Anticommutation bounds for the Ising–Dzyaloshinskii–Moriya model on an 8-site fragment of the honeycomb lattice

With Pauli matrices X, Y, Z on 8 sites, H is the sum of
3ZᵢZⱼ + XᵢYⱼ − YᵢXⱼ on i–j = 1–2, 1–3, 2–4, 3–5, 4–6, 5–6, 5–7, 6–8
Bound its lowest eigenvalue E₀.

Bounds, including those on the stars' eigenvalues, are rounded outwards (lower ones down, upper ones up). Percentages come from the printed bounds.

The 24 terms alone give E₀ ≥ −8×3 − 16×1 = −40. If strings P anticommute in pairs, (Σ cP)² = Σ c². Split H into such groups, and add up their minima:
  3Z₁Z₂ + X₁Y₃ ≥ −√10
  X₁Y₂ − Y₁X₃ ≥ −√2
  −Y₁X₂ + 3Z₂Z₄ ≥ −√10
  3Z₁Z₃ − Y₃X₅ ≥ −√10
  X₂Y₄ + 3Z₄Z₆ ≥ −√10
  −Y₂X₄ ≥ −1
  3Z₃Z₅ − Y₅X₇ ≥ −√10
  X₃Y₅ + X₅Y₆ + 3Z₅Z₇ ≥ −√11
  X₄Y₆ − Y₅X₆ + 3Z₆Z₈ ≥ −√11
  −Y₄X₆ + 3Z₅Z₆ − Y₆X₈ ≥ −√11
  X₅Y₇ ≥ −1
  X₆Y₈ ≥ −1
So E₀ ≥ −5×√10 − √2 − 3×1 − 3×√11 ≥ −30.176.

Halving some terms between two groups does better:
  1.5Z₁Z₂ + X₁Y₃ ≥ −√3.25
  1.5Z₁Z₂ − Y₂X₄ ≥ −√3.25
  X₁Y₂ + 3Z₁Z₃ ≥ −√10
  −Y₁X₂ + 3Z₂Z₄ ≥ −√10
  −Y₁X₃ + 1.5Z₃Z₅ ≥ −√3.25
  X₂Y₄ + 1.5Z₄Z₆ ≥ −√3.25
  1.5Z₃Z₅ + 0.5X₅Y₆ − Y₅X₇ ≥ −√3.5
  X₃Y₅ + 1.5Z₅Z₆ + X₅Y₇ ≥ −√4.25
  −Y₃X₅ − 0.5Y₅X₆ + 3Z₅Z₇ ≥ −√10.25
  1.5Z₄Z₆ + 0.5X₅Y₆ + X₆Y₈ ≥ −√3.5
  X₄Y₆ − 0.5Y₅X₆ + 3Z₆Z₈ ≥ −√10.25
  −Y₄X₆ + 1.5Z₅Z₆ − Y₆X₈ ≥ −√4.25
So E₀ ≥ −4×√3.25 − 2×√10 − 2×√3.5 − 2×√4.25 − 2×√10.25 ≥ −27.804.

Or split H into stars, each with half of each of one site's bonds. Their lowest eigenvalues are at least −3.562 for {1,2,3,4}, −4.965 for {5,6} and −2.5 for {7,8}, so E₀ ≥ −29.178.

From above, take a stabilizer state with Z₁Z₂ = Z₁Z₃ = Z₂Z₄ = Z₃Z₅ = Z₄Z₆ = Z₅Z₇ = Z₆Z₈ = −1. Then Z₅Z₆ = Z₁Z₂·Z₁Z₃·Z₂Z₄·Z₃Z₅·Z₄Z₆ = −1. The other 16 terms average 0, as each anticommutes with one of these (X₁Y₂ with Z₁Z₃, Y₁X₂ with Z₁Z₃, X₁Y₃ with Z₁Z₂, Y₁X₃ with Z₁Z₂, X₂Y₄ with Z₁Z₂, Y₂X₄ with Z₁Z₂, X₃Y₅ with Z₁Z₃, Y₃X₅ with Z₁Z₃, …). So E₀ ≤ −8×3 = −24.

Diagonalization certifies −26.37921 ≤ E₀ ≤ −26.37920. Relative to that upper bound, the groups are 5.4% off, the stars 11% and the stabilizer state 9.0%. A moment bound minimizes ⟨H⟩ requiring only ⟨O†O⟩ ≥ 0, for O in the span of 1 and:
  the 24 single Paulis (84 moments after symmetry): no gain over −40
  the 24 terms, knowing only which anticommute (Lovász): E₀ ≥ −27.732, 5.1% off
  the terms, with their true products (216 moments): E₀ ≥ −27.646, 4.8% off
  + all strings on a site or bond (462 moments): E₀ ≥ −26.779, 1.5% off
  + products of touching terms (1581 moments, 2 s): E₀ ≥ −26.3808, 0.0061% off
  + products of any two terms (3309 moments, 19 s): E₀ ≥ −26.3793, <0.001% off

Uncertified means of each type of term:
term | Lovász | last relaxation | a ground state
ZZ | −0.869 | −0.896 | −0.896
XY | −0.429 | −0.304 | −0.304
YX | 0.429 | 0.304 | 0.304